Size consistency of a 2-RDM bound: 6 electrons in 4 orbitals of 1,2,4-triazole with its N4–H8 bond stretched to 2.05 Å, far from a copy

A. 1,2,4-triazole (C₂H₃N₃, SMILES c1nc[nH]n1, with its heavy atoms numbered from the left), with its N4–H8 bond stretched from 1.01 to 2.05 Å. Bond lengths in Å: C1–N2, C3–N4 1.35; N2–C3 1.31. We keep 6 electrons in 4 localized RHF/6-31G* orbitals, and freeze the other 30. Filled in the mean field: 1 = sp(N2), 2 = π(C3–N4), 3 = π(C1–N2–C3). Empty: 4 = π*(N2–C3–N4).

B is a copy of A, with orbitals 5, 6, 7 and 8.

H = Σ h_pq E_pq + ½ Σ (pq|rs)(E_pq E_rs − δ_qr E_ps), where E_pq = a_p†a_q + b_p†b_q, and a and b annihilate up and down electrons. Our bounds are for this finite model, defined by these rounded integrals, with h_pq = h_qp, (pq|rs) = (qp|rs) = (rs|pq) and all others zero. All energies are in millihartree.
h11 = −2674, h22 = −2051, h33 = −2456, h44 = −1918, h55 = −2674, h66 = −2051, h77 = −2456, h88 = −1918, h23 = −55, h24 = 66, h34 = −214, h67 = −55, h68 = 66, h78 = −214
(11|11) = 735, (11|22) = 229, (11|33) = 490, (11|44) = 382, (22|22) = 549, (22|33) = 284, (22|44) = 397, (33|33) = 494, (33|44) = 415, (44|44) = 466, (55|55) = 735, (55|66) = 229, (55|77) = 490, (55|88) = 382, (66|66) = 549, (66|77) = 284, (66|88) = 397, (77|77) = 494, (77|88) = 415, (88|88) = 466
(12|12) = 2, (13|13) = 39, (14|14) = 25, (23|23) = 17, (24|24) = 84, (34|34) = 95, (56|56) = 2, (57|57) = 39, (58|58) = 25, (67|67) = 17, (68|68) = 84, (78|78) = 95
(11|23) = −20, (11|24) = −49, (11|34) = 127, (22|23) = 12, (22|24) = 99, (22|34) = −46, (33|23) = −1, (33|24) = −52, (33|34) = 66, (44|23) = 26, (44|24) = −23, (44|34) = −21, (55|67) = −20, (55|68) = −49, (55|78) = 127, (66|67) = 12, (66|68) = 99, (66|78) = −46, (77|67) = −1, (77|68) = −52, (77|78) = 66, (88|67) = 26, (88|68) = −23, (88|78) = −21
(12|13) = −6, (12|14) = −5, (13|14) = 29, (23|24) = −16, (23|34) = −31, (24|34) = 4, (56|57) = −6, (56|58) = −5, (57|58) = 29, (67|68) = −16, (67|78) = −31, (68|78) = 4

A and B are so far apart that they don't interact, but we treat them as one system, with one electron added, so N = 13. Does the error of a lower bound add over the two, and how cheaply can we bound the energy E of the lowest doublet to within 0.2, using no density matrix that covers a whole molecule? The variational 2-RDM (two-electron reduced density matrix) lower bound, or bootstrap, is a semidefinite program. Its unknowns are the one- and two-body moments (expectation values), and it minimizes ⟨H⟩ under conditions that the true state meets. The moments that it finds, the minimizer, need not be those of any state. They can be taken real, and averaged over spin rotations, the changes of orbitals' signs that leave H unchanged and a common phase of A's orbitals. For an open shell, averaging over rotations makes the program smaller but the bound weaker. We start with the sum rules ⟨N⟩ = 13, ⟨E_pq N⟩ = 13⟨E_pq⟩ and ⟨S²⟩ = ¾, and with ⟨O†O⟩ ≥ 0 for every O that removes two electrons (the P condition), adds two (Q) or moves one (G). At each step we try further conditions, going on to larger ones, up to a limit, if none gains much. We shortlist them by their results, and from that list keep the cheapest that meets the target, or else the cheapest that gains at least nine tenths as much as the best.

For orbital 1, say, α1 = a1†a1, β1 = b1†b1, α1′ = 1 − α1, n1 = E11, m1 = 2 − n1, q1 = n1 − 1, S1 is its spin, and z1 and s1 project on zero and single occupation. A configuration lists the number of electrons in each orbital. The upper bound comes from a trial state, here an equal mixture of the two degenerate lowest doublet eigenvectors, at −17127.758. Its main configurations, with their weights rounded down, are 22212220 49.0%, 22202221 49.0%, 22022221 0.46%, 22212202 0.46%, 20222221 0.26%, 22212022 0.26%. Numbers are computed in floating point unless they are called proved. Proved bounds are rounded outwards. Unproved energies and gains can be off by 1 in their last digit, as we round them so that they add up. Working uses the printed numbers, an expectation value given without working uses the unrounded moments, and a 0 may be a small number rounded.

The best way to share the electrons is A with 6 electrons and spin 0, at −8703.906, and B with 7 electrons and spin ½, at −8423.852, or the reverse. On each alone, P, Q and G leave gaps of 0.000 and 0.000, which add up to 0.000. H has no terms that link A and B, so equally good minimizers can differ in the moments that do, and a difference or violation there may cost no energy.

Step 1. P, Q and G give −17132.044, which leaves a gap of 4.286. We show a few of the moments, rounded, in units of 10⁻⁴. We mostly pick ones that differ a lot from the trial state's, or that a test below depends on.
moment | meaning | trial state | minimizer
s4 | π*(N2–C3–N4) of A singly occupied | 4986 | 5114
s8 | π*(N2–C3–N4) of B singly occupied | 4986 | 5114
m3q4 | holes in π(C1–N2–C3) of A times excess electrons in π*(N2–C3–N4) of A | 102 | 166
q4q8 | excess electrons in π*(N2–C3–N4) of A times excess electrons in π*(N2–C3–N4) of B | −34 | 226
S4·S8 | spin correlation of π*(N2–C3–N4) of A and π*(N2–C3–N4) of B | 0 | −65
E43² | a pair from π(C1–N2–C3) of A to π*(N2–C3–N4) of A | −962 | −1236
E87² | a pair from π(C1–N2–C3) of B to π*(N2–C3–N4) of B | −962 | −1236
Against the trial state, the minimizer changes the terms of H that move no electrons by +3.91. Among the others, it saves most on moving a pair from π(C1–N2–C3) of A to π*(N2–C3–N4) of A (−2.60), then a pair from π(C1–N2–C3) of B to π*(N2–C3–N4) of B (−2.60), then a pair from π(C3–N4) of A to π*(N2–C3–N4) of A (−1.43).

From the trial state to the minimizer, A's mean number of electrons goes 6.5000 → 6.5000, its variance 0.2500 → 0.2376 and its squared spin 0.3750 → 0.3843. A's energy changes by −2.143, and B's by −2.143.

At each step we separately build a bound on each molecule's own energy, and may reserve a numbered test for one of them, even if other kinds of test promise more. To find the other numbered tests, we scan thousands of simple inequalities at the minimizer, and pick a few that it breaks, favouring short ones with a large estimated gain.

(1) X = α4 + β4 − α2′ − α3′ − β6′ takes integer values, so X(X − 1) ≥ 0.
⟨½X(X − 1)⟩ = ⟨α2′ + α3′ + β6′ + α2′α3′ − α2′α4 − α2′β4 + α2′β6′ − α3′α4 − α3′β4 + α3′β6′ + α4β4 − α4β6′ − β4β6′⟩ = 47 + 85 + 47 + 0 − 47 − 47 + 5 − 85 − 83 + 7 + 77 − 32 − 37 = −63, which is impossible. The trial state gives 14.7. Mixing in 63/77.7 ≈ 81% of the trial state would repair it, so alone it can close at most that much of the gap.

(2) Let F be the part of H on molecule B.
Diagonalizing it for each number of electrons and spin that can occur there, and rounding down to eighths, shows that F is at least: (0, 0) 0, (1, ½) −2674, (2, 0) −4649.125, (2, 1) −4724.625, (3, ½) −6330.625, (3, 3/2) −6276.75, (4, 0) −7524.75, (4, 1) −7484, (4, 2) −7164, (5, ½) −8319.125, (5, 3/2) −8002, (6, 0) −8704, (6, 1) −8401.875, (7, ½) −8423.875, (8, 0) −7690.
With X = n5 + n6 + n7 + n8 − 6, it follows that F ≥ L = −8704 + 280 X. This is a subsystem constraint.
As plain numbers, the minimizer has ⟨F⟩ = −8566.02 and ⟨X⟩ = 0.5, so ⟨F − L⟩ = −8566.02 + 8704 − 280(0.5) = −2.02, which is impossible. The trial state gives 0.12.

Erdahl's T1 condition is ⟨O†O + OO†⟩ ≥ 0 for any sum O of products of three annihilators. The three-body terms cancel. Braces limit O to some orbitals. Doublet or quartet limits O to that spin. We can ask that a few orbitals have a positive reduced density matrix, with only the electron numbers and spins that the other orbitals can complete. Its higher moments are new unknowns, shared with any other condition on those orbitals.
A condition's cost is its number of Lagrange multipliers: one for an equation or inequality, and r(r + 1)/2 for each spin block with r rows, which makes 6304 for P, Q and G. Its least eigenvalue is that of its matrix at the current minimizer, in the moments' units, with a row for each distinct product of operators. Its gain is the rise in the bound when we add it and solve again. A density matrix has a row for each allowed state. Higher moments are chosen to make the least eigenvalue as large as possible, even where kept conditions share them.
We usually include T1 or T2 on one whole molecule, drawn at random. To search for good orbitals for another condition, we estimate the gains of many choices, solve with up to three of the most promising, and list the best. Other candidates may just take the orbitals of a numbered test. In all we solve with 8 conditions, and list 6.
condition | cost | least eigenvalue | gain
(1) alone | 1 | – | 1.028
(2) alone | 1 | – | 2.002
doublet T1 on {2,3,4} | 36 | −42 | 1.658
T1 on {5,6,7,8} | 220 | −43 | 1.727
density matrix of {2,3,4,8} | 297 | −9.0 | 2.916
T1 on {1,2,3,4,7} | 875 | −43 | 1.727
We keep the density matrix of {2,3,4,8}, and the gap falls to 1.370.

Step 2.
moment | meaning | trial state | minimizer
q4 | excess electrons in π*(N2–C3–N4) of A | −4828 | −6295
q8 | excess electrons in π*(N2–C3–N4) of B | −4828 | −3269
s8 | π*(N2–C3–N4) of B singly occupied | 4986 | 6589
m6q8 | holes in π(C3–N4) of B times excess electrons in π*(N2–C3–N4) of B | 64 | 72
E43² | a pair from π(C1–N2–C3) of A to π*(N2–C3–N4) of A | −962 | −1250

A's mean number of electrons goes 6.5000 → 6.3451, its variance 0.2500 → 0.2177 and its squared spin 0.3750 → 0.2650. A's energy changes by −43.173, and B's by +41.803.

(3) X = m6 + m7 − q8, or 5 less the electrons in π(C3–N4) of B, π(C1–N2–C3) of B and π*(N2–C3–N4) of B, takes integer values, so X² ≥ X.
⟨X⟩ = ⟨m6 + m7 − q8⟩ = 72 + 108 − (−3269) = 3449
⟨X²⟩ = ⟨1 + m6 + m7 + 2 z6 + 2 z7 − s8 + 2 m6m7 − 2 m6q8 − 2 m7q8⟩ = 10000 + 72 + 108 + 2(24) + 2(43) − 6589 + 2(0) − 2(72) − 2(106) = 3369
⟨½X(X − 1)⟩ = ½(3369) − ½(3449) = −40, which is impossible. The trial state gives 1.3.

(4) X = α4 + β4 − β1′ − β2′ − β3′ takes integer values, so X(X − 1) ≥ 0.
⟨½X(X − 1)⟩ = ⟨β1′ + β2′ + β3′ + β1′β2′ + β1′β3′ − β1′α4 − β1′β4 + β2′β3′ − β2′α4 − β2′β4 − β3′α4 − β3′β4 + α4β4⟩ = 22 + 39 + 66 + 0 + 0 − 22 − 22 + 0 − 39 − 39 − 64 − 66 + 109 = −16, which is impossible. The trial state gives 8.8. So alone it can close at most 16/24.8 ≈ 65% of the gap.

T2 is like T1, but for products of a creator followed by two annihilators.
We solve with 12 conditions, and list 9.
condition | cost | least eigenvalue | gain
(3) alone | 1 | – | 0.939
(4) alone | 1 | – | 0.345
(2) alone | 1 | – | 1.051
density matrix of {6,7,8} | 70 | −6.0 | 1.195
doublet T1 on {5,6,7,8} | 210 | −28 | 0.679
density matrix of {3,6,7,8} | 297 | −3.2 | 1.195
T2 on {6,7,8} | 423 | −0.61 | 0.026
T1 on {1,5,6,7,8} | 875 | −28 | 0.679
T2 on {5,6,7,8} | 2380 | −0.69 | 0.027
We keep the density matrix of {6,7,8}, and the gap falls to 0.175.

In place of our additions, the density matrices of {1,2,3,4} and {5,6,7,8} would treat each molecule exactly, cost 594 and leave 0.000. Since H conserves A's number of electrons, we could also fix it with further sum rules, and take the least of the bounds for all possible numbers. For those nearest the trial state's, P, Q and G alone then give −16010.825 for 5, −17127.758 for 6, −17127.758 for 7 and −16010.825 for 8.

T2′ extends T2 by letting each of its two squares add its own single annihilators, on any of the same orbitals, to O.
Our two additions cost 367, and meet the target. Leaving out each addition in turn would lose 1.613 and 1.195. For comparison, P, Q and G would leave 1.448 with all of T1 at a cost of 15792, or 4.269 with all of T2′ at a cost of 164856.

For the member of the multiplet with Sz = S, which S₊ annihilates, instead of the average over rotations, P, Q and G alone would cost 18200 and leave an energy gap of 0.000.

For the conditions that we kept, the Lagrange multipliers write H as a constant plus terms with nonnegative expectation values (a sum-of-squares certificate, too long to print). Rounding them and the trial state, checking in exact arithmetic and rounding the result outwards proves −17127.933 ≤ E ≤ −17127.757.
Evaluating the certificate in the trial state shows where the remaining gap is, rounded so as to add up: 0.050 in Q, 0.009 in G, 0.058 in the density matrix of {2,3,4,8} and 0.058 in the density matrix of {6,7,8}. The other condition has under 0.001.